Closed-form bounds for a 16-site piece of the square lattice in the Hubbard model

The sites, with one orbital each, lie on a square grid:

 1   2
 3   4   5   6   7   8
 9  10  11  12  13  14
    15  16

The 22 nearest-neighbour bonds are 1–2, 3–4–5–6–7–8, 9–10–11–12–13–14, 15–16, 1–3, 2–4, 3–9, 4–10, 5–11, 6–12, 7–13, 8–14, 10–15 and 11–16. The Hamiltonian is H = −t Σ hᵢⱼ + U Σ nᵢ↑nᵢ↓, where hᵢⱼ = Σσ (c†ᵢσ cⱼσ + h.c.) hops along a bond. Here t = 1 and U = 2.4, so energies are in units of t.

We bracket E₀, the lowest energy of this finite lattice model with 16 electrons, from the bond graph and its spectrum. Working figures are rounded, while bounds come from interval arithmetic.

Bounds are rounded outwards (lower ones down, upper ones up), and working figures to the nearest. Gaps and percentages come from the printed bounds, and a percentage after “at least” is rounded down.

The graph is bipartite, with the eight sites 1, 4, 6, 8, 9, 11, 13 and 15 on one sublattice and eight on the other, so by Lieb's theorem the ground state has spin 0. Its adjacency matrix A has no zero eigenvalues, and the eigenvalues are ±x, where y = x² solves y⁸ − 22y⁷ + 174y⁶ − 621y⁵ + 1044y⁴ − 810y³ + 282y² − 37y + 1 = 0. So x = 3.02418, 2.43833, 1.87957, 1.39406, 0.80235, 0.73281, 0.46478 and 0.18939. Dropping the repulsion gives E₀ ≥ −2Σx ≥ −21.851.

Langer and Mattis's bound splits H − 9.6 by spin, into two copies of Tσ + 0.6Σsᵢ(nᵢσ − ½), where Tσ is one spin's hopping and sᵢ = 2nᵢ,−σ − 1 = ±1 is conserved. With s the diagonal matrix of those signs, each is at least −½tr√(A² + 0.36 − 0.6(As + sA)). Changing sign on one sublattice reverses only the last term, so by concavity it can be dropped:
E₀ ≥ 9.6 − tr√(A² + 0.36) ≈ 9.6 − 2(3.0831 + 2.5111 + 1.9730 + 1.5177 + 1.0019 + 0.9471 + 0.7590 + 0.6292) = −15.2442, and the certified bound is E₀ ≥ −15.245.

Counting closed walks avoids the eigenvalues. From tr A² = 44, Jensen's inequality gives E₀ ≥ 9.6 − 16√(11/4 + 0.36) ≥ −18.617. The graph has 22 bonds, 43 two-bond paths, 85 three-bond paths, 18 three-armed stars, seven 4-cycles, 30 tailed 4-cycles and six 6-cycles, so tr A⁴ = 2×22 + 4×43 + 8×7 = 272 and tr A⁶ = 2×22 + 12×43 + 6×85 + 12×18 + 48×7 + 12×30 + 12×6 = 2054. The Gauss rule with these moments of y = x² has nodes at the roots of 302y² − 2612y + 2049, 0.8725 and 7.7765, with weights 11.6489 and 4.3511. It can only overestimate √(y + 0.36), whose fourth derivative is negative, so E₀ ≥ −15.744, which recovers 85% of the 3.372 that Jensen lost.

For upper bounds, let the two spins fill the negative levels of −A with opposite staggered potentials ±Δ. At Δ = 0.6, with ω = √(x² + Δ²), each eigenvalue ±x contributes −x²/ω to the hopping energy and Δ/ω to the total staggered moment.

x | eigenvalues | ω | x²/ω | Δ/ω
3.02418 | 2 | 3.0831 | 2.9664 | 0.1946
2.43833 | 2 | 2.5111 | 2.3677 | 0.2389
1.87957 | 2 | 1.9730 | 1.7906 | 0.3041
1.39406 | 2 | 1.5177 | 1.2805 | 0.3953
0.80235 | 2 | 1.0019 | 0.6425 | 0.5989
0.73281 | 2 | 0.9471 | 0.5670 | 0.6335
0.46478 | 2 | 0.7590 | 0.2846 | 0.7905
0.18939 | 2 | 0.6292 | 0.0570 | 0.9536

The hopping energy is −19.9126, and the moment per site is m = 0.51368. Each site's double occupancy is (1 − mᵢ²)/4, and uneven moments only lower the total, so this spin-density wave's repulsion is at most 9.6(1 − m²) ≈ 7.0669, and E₀ ≤ −12.845. A self-consistent unrestricted determinant reaches −12.863, with |n↑ − n↓| = 0.60 (15), 0.59 (8, 14, 16), 0.58 (2), 0.56 (1), 0.54 (9), 0.53 (3, 7, 13), 0.49 (6, 12), 0.48 (5, 11), 0.46 (10) and 0.45 (4) on the sites in brackets.

The free determinant Φ can also be mixed with Σ(nᵢ↑ − ½)(nᵢ↓ − ½)Φ. Φ's bond orders pᵢⱼ = (sign A)ᵢⱼ are 0.571 (1–2), 0.633 (1–3), 0.590 (2–4), 0.083 (3–4), 0.711 (3–9), 0.497 (4–5), 0.505 (4–10), 0.434 (5–6), 0.511 (5–11), 0.697 (6–7), 0.328 (6–12), 0.490 (7–8), 0.240 (7–13), 0.675 (8–14), 0.486 (9–10), 0.131 (10–11), 0.554 (10–15), 0.441 (11–12), 0.569 (11–16), 0.679 (12–13), 0.499 (13–14) and 0.601 (15–16). Before rounding, they have Σp⁴ = 2.304 over all pairs and Σp³ = 3.497 over bonds. By Wick's theorem the new state has norm² v = (16 + 2×2.304)/16 = 1.288, and lies (21.851 + 2×3.497)/(4v) = 5.599 above Φ. This two-state mixture has about −12.251 + 2.7995 − √(2.7995² + 5.76v), and gives E₀ ≤ −13.357.

With the two-state mixture, −15.245 ≤ E₀ ≤ −13.357, a gap of 14% of that state's binding energy from separate sites. A matrix-product state of bond dimension 200 reaches −13.954, so at least 31% of that gap is on the upper side. Redoing the closed-form constructions at other U, with Δ retuned (to 0, the free determinant, for U ≤ 1), gives:

U | E₀ ≥ | ≤ spin-density wave | ≤ two-state mixture | gap to the best of these
0.5 | −20.031 | −19.850 | −19.907 | 0.62%
1 | −18.509 | −17.850 | −18.072 | 2.4%
2 | −16.061 | −14.081 | −14.655 | 9.6%
4 | −12.616 | −9.288 | −8.384 | 36%
8 | −8.619 | −5.231 | 3.448 | 65%
16 | −5.065 | −2.713 | 26.576 | 87%